Slicing a valley into transverse oscillators

A particle in two dimensions has H = −∇² + V with V = (2x² + 2)²y² (ħ²/2m = 1). E₀ is its lowest energy. Bound E₀ from below by solving for y at fixed x, and from above by a trial state.

Bounds are rounded outwards (lower ones down, upper ones up). Gaps and percentages come from the rounded numbers as printed.

At fixed x the y oscillator has energy at least 2x² + 2. So E₀ is at least the lowest level of a particle on the line, for which now V = 2x² + 2. That confines, though the valley's floor is flat. Its ground state is even, so work on x > 0. For real W(x), integrating ‖ψ′ + Wψ‖² by parts gives H = A†A + U, with A = d/dx + W and U = V + W′ − W² (W(0) = 0 leaves no boundary term). As A†A ≥ 0, E₀ ≥ inf U, and a number lies under U if the difference can be written with no negative term.

With W = ax, U = (2 − a²)x² + a + 2, and inf U is largest near a = 1.41. For W = 141x/100,
  W′ = 141/100 and W² = 19881x²/10000
  U = 119x²/10000 + 341/100
  U − 341/100 = 119x²/10000 ≥ 0
so E₀ ≥ 341/100 = 3.41.

Upper bound, in the plane. Under ψ², let x and y be independent Gaussians with variances α and β, and means 0. The Gaussian has ⟨H⟩ = 1/(4α) + 1/(4β) + β(12α² + 8α + 4), and α = 1/3 and β = 1/6 give E₀ ≤ 3/4 + 3/2 + 4/3 = 43/12 < 3.584.

So 3.410 ≤ E₀ ≤ 3.584, a gap of 5.0% of the zero-point energy. Numerically (uncertified) E₀ ≈ 3.4560. On the same scale the lower bound misses it by 1.3%, and the upper by 3.7%. The problem on the line has its level near 3.4142, so slicing causes 91% of the best lower bound's miss.